Certified correlations of the spin-½ XXZ chain with off-diagonal exchange

Each site n ∈ ℤ has a spin Sₙ of length ½ (ħ = 1), and

H = Σₙ [SˣₙSˣₙ₊₁ + SʸₙSʸₙ₊₁ + 0.25 SᶻₙSᶻₙ₊₁ + SᶻₙSˣₙ₊₁ + SˣₙSᶻₙ₊₁].

Bound the mean of O = SʸₙSʸₙ₊₁, averaged over n, in every ground state, and then other correlations.

Bounds are rounded outwards (lower ones down, upper ones up). Widths come from the printed bounds.

The spectrum of O runs from −0.25 to 0.25. A matrix-product state of bond dimension χ = 16 has energy at most U = −0.4358 per site. A ground state of H is a trial state for H + tΣₙO, so if that operator's energy is at least L(t), then t⟨O⟩ ≥ L(t) − U.

For t = 0.5, that operator is the sum of the translates of

K = 0.5 (Sˣ₁Sˣ₂ + Sʸ₁Sʸ₂) + 0.5 (Sˣ₂Sˣ₃ + Sʸ₂Sʸ₃) + 0.125 Sᶻ₁Sᶻ₂ + 0.125 Sᶻ₂Sᶻ₃ + 0.5 (Sᶻ₁Sˣ₂ + Sˣ₁Sᶻ₂) + 0.5 (Sᶻ₂Sˣ₃ + Sˣ₂Sᶻ₃) + 0.25 Sʸ₁Sʸ₂ + 0.25 Sʸ₂Sʸ₃.

The lowest of the 8 levels of K is −0.5134. The lowest is a root of 256λ³ − 85λ − 9. So ⟨O⟩ ≥ (−0.514 + 0.4358)/0.5 ≥ −0.157.

For t = −0.5, take

K = 0.5 (Sˣ₁Sˣ₂ + Sʸ₁Sʸ₂) + 0.5 (Sˣ₂Sˣ₃ + Sʸ₂Sʸ₃) + 0.125 Sᶻ₁Sᶻ₂ + 0.125 Sᶻ₂Sᶻ₃ + 0.5 (Sᶻ₁Sˣ₂ + Sˣ₁Sᶻ₂) + 0.5 (Sᶻ₂Sˣ₃ + Sˣ₂Sᶻ₃) − 0.25 Sʸ₁Sʸ₂ − 0.25 Sʸ₂Sʸ₃.

The lowest of the 8 levels of K is −0.4235. The lowest is a root of 256λ³ − 53λ − 3. So ⟨O⟩ ≤ (−0.424 + 0.4358)/(−0.5) ≤ −0.023.

Averaged over translations, any state's density matrix on S₁…S₆ has equal marginals on its first and last five spins. Minimizing the energy over all such matrices, at round values of t picked with hindsight from the optimization below, gives:

t | L(t) | ⟨O⟩
−0.5 | −0.424 | ≤ −0.023
−0.2 | −0.4290 | ≤ −0.034
−0.1 | −0.4330 | ≤ −0.028
0.1 | −0.4452 | ≥ −0.094
0.2 | −0.4536 | ≥ −0.089
0.5 | −0.489 | ≥ −0.107

With t optimized for each side, and shown rounded, the interval closes as follows. Each row rests on separate certificates, which are not printed. At infinite t, H drops out, which leaves a bound on O alone, such as an end of its spectrum. Widths are fractions of the operator's spectral range.

cluster | L(0) | best t (lower, upper) | ⟨O⟩ | width | time
S₁S₂ | −0.563 | ∞, −0.557 | −0.25 to −0.022 | 46% | 0.03 s
S₁S₂S₃ | −0.450 | 0.46, −0.396 | −0.156 to −0.026 | 26% | 0.04 s
S₁…S₄ | −0.450 | 0.46, −0.396 | −0.156 to −0.026 | 26% | 0.06 s
S₁…S₅ | −0.4384 | 0.18, −0.20 | −0.089 to −0.034 | 11% | 0.1 s
S₁…S₆ | −0.4384 | 0.18, −0.20 | −0.089 to −0.034 | 11% | 0.5 s

Without any U, S₁…S₆ allows −0.25 to 0.25; with U = −0.423 (χ = 1), −0.131 to 0.001.

The same method bounds other means. The last two columns, from the density matrix that gives L(0) and from the trial state, are uncertified.

operator | spectral range | proved on S₁…S₆ | width | at L(0) | trial state
SˣₙSˣₙ₊₁ + SʸₙSʸₙ₊₁ | 1 | −0.267 to −0.206 | 6.1% | −0.238 | −0.224
SᶻₙSᶻₙ₊₁ | 0.5 | −0.131 to −0.094 | 7.4% | −0.113 | −0.107
SᶻₙSˣₙ₊₁ + SˣₙSᶻₙ₊₁ | 1 | −0.202 to −0.139 | 6.3% | −0.172 | −0.185
SˣₙSˣₙ₊₁ | 0.5 | −0.192 to −0.162 | 6.0% | −0.178 | −0.177
SʸₙSʸₙ₊₁ | 0.5 | −0.089 to −0.034 | 11% | −0.061 | −0.047
SˣₙSˣₙ₊₂ | 0.5 | 0.126 to 0.172 | 9.2% | 0.150 | 0.156
SᶻₙSᶻₙ₊₂ | 0.5 | 0.045 to 0.090 | 9.0% | 0.068 | 0.072
SʸₙSʸₙ₊₂ | 0.5 | 0.001 to 0.051 | 10% | 0.025 | 0.015
SˣₙSˣₙ₊₃ | 0.5 | −0.177 to −0.134 | 8.6% | −0.156 | −0.158